²²F in Elliott's model with spin–orbit coupling: Casimir bounds

²²F is modelled as one proton and five neutrons in the sd shell, a finite basis of six oscillator orbitals, outside ¹⁶O. In MeV,
H = −0.02 Q·Q − 2 Σl·s,
where Q = Σ √(16π/5) r²Y₂ is Elliott's quadrupole operator within the shell (oscillator length 1), and Σl·s is the spin–orbit coupling. Bound the ground-state energy E.

Bounds are rounded outwards (lower ones down, upper ones up). Gaps come from the printed numbers.

E is at least the sum of the terms' separate minima, which group theory bounds. Q·Q = 4C − 3L(L + 1) ≤ 4C, with the SU(3) Casimir C = λ² + μ² + λμ + 3λ + 3μ. The orbital symmetry is a Young diagram of 6 boxes, with at most four columns (for the four spin–isospin states), the first two holding at least 5. Its greatest C comes from giving its rows to orbitals (n_z, n_x, n_y) in an extreme order, with λ = Σ(n_z − n_x) and μ = Σ(n_x − n_y). For [3 2 1],
3·(2,0,0) + 2·(1,1,0) + (1,0,1) = (9, 2, 1), so (λ, μ) = (7, 1) and C = 81.
Another order gives 3·(2,0,0) + 2·(1,1,0) + (0,2,0) = (8, 4, 0), so (λ, μ) = (4, 4) and C = 72.
The six diagrams are:
diagram | quanta | (λ, μ) | C | −0.08 C
[3 2 1] | (9, 2, 1) | (7, 1) | 81 | −6.48
[3 1 1 1] | 3·(2,0,0) + (1,1,0) + (1,0,1) + (0,2,0) = (8, 3, 1) | (5, 2) | 60 | −4.8
[2 2 2] | 2·(2,0,0) + 2·(1,1,0) + 2·(1,0,1) = (8, 2, 2) | (6, 0) | 54 | −4.32
[2 2 1 1] | 2·(2,0,0) + 2·(1,1,0) + (1,0,1) + (0,2,0) = (7, 4, 1) | (3, 3) | 45 | −3.6
[2 1 1 1 1] | 2·(2,0,0) + (1,1,0) + (1,0,1) + (0,2,0) + (0,1,1) = (6, 4, 2) | (2, 2) | 24 | −1.92
[1 1 1 1 1 1] | (2,0,0) + (1,1,0) + (1,0,1) + (0,2,0) + (0,1,1) + (0,0,2) = (4, 4, 4) | (0, 0) | 0 | 0

Next, l·s is 1 in d5/2, 0 in s1/2 and −3/2 in d3/2. Filling in that order with protons and with neutrons, Σl·s ≤ [1·1] + [5·1] = 6. Together, E ≥ −6.48 − 2·6 = −18.48 MeV.

The density-matrix conditions DQG (⟨O†O⟩ ≥ 0 for O quadratic in the nucleon operators) and T1, T2 (⟨O†O + OO†⟩ ≥ 0 for cubic O), averaged over isospin with ⟨T²⟩ ≥ 6, treat the terms together. The caps Q·Q ≤ 324 and Σl·s ≤ 6 can be added to them. Gaps to the best upper bound are shares of the quadrupole energy's cap, 6.48 MeV, and the relaxations' means are uncertified.
method | bound | gap | ⟨Q·Q⟩ | ⟨Σl·s⟩ | time
separate minima | ≥ −18.48 | 63% | – | – | –
DQG | ≥ −16.28 | 29% | 270.46 | 5.44 | 80 ms
DQG, caps | ≥ −16.28 | 29% | 270.46 | 5.44 | 80 ms
DQG, T1, T2 | ≥ −15.81 | 22% | 238.73 | 5.51 | 0.9 s
DQG, T1, T2, caps | ≥ −15.81 | 22% | 238.73 | 5.51 | 0.7 s
Hartree–Fock | ≤ −14.02 | – | 113.17 | 5.88 | 0.2 s
diagonalization | ≤ −14.37 | – | 143.81 | 5.75 | 60 ms

With T1 and T2, the caps add nothing to these digits. In the best trial state, the terms fall short of their caps by 0.02·(324 − 143.81) ≈ 3.60 MeV (Q·Q) and 2·(6 − 5.75) ≈ 0.50 MeV (Σl·s). In all, −15.81 ≤ E ≤ −14.37 MeV, with the lower bound from the row for DQG, T1 and T2, whose own certificate isn't printed. Since no other term can pass its cap, the ground state has ⟨Q·Q⟩ ≥ (14.37 − 2·6)/0.02 ≥ 118.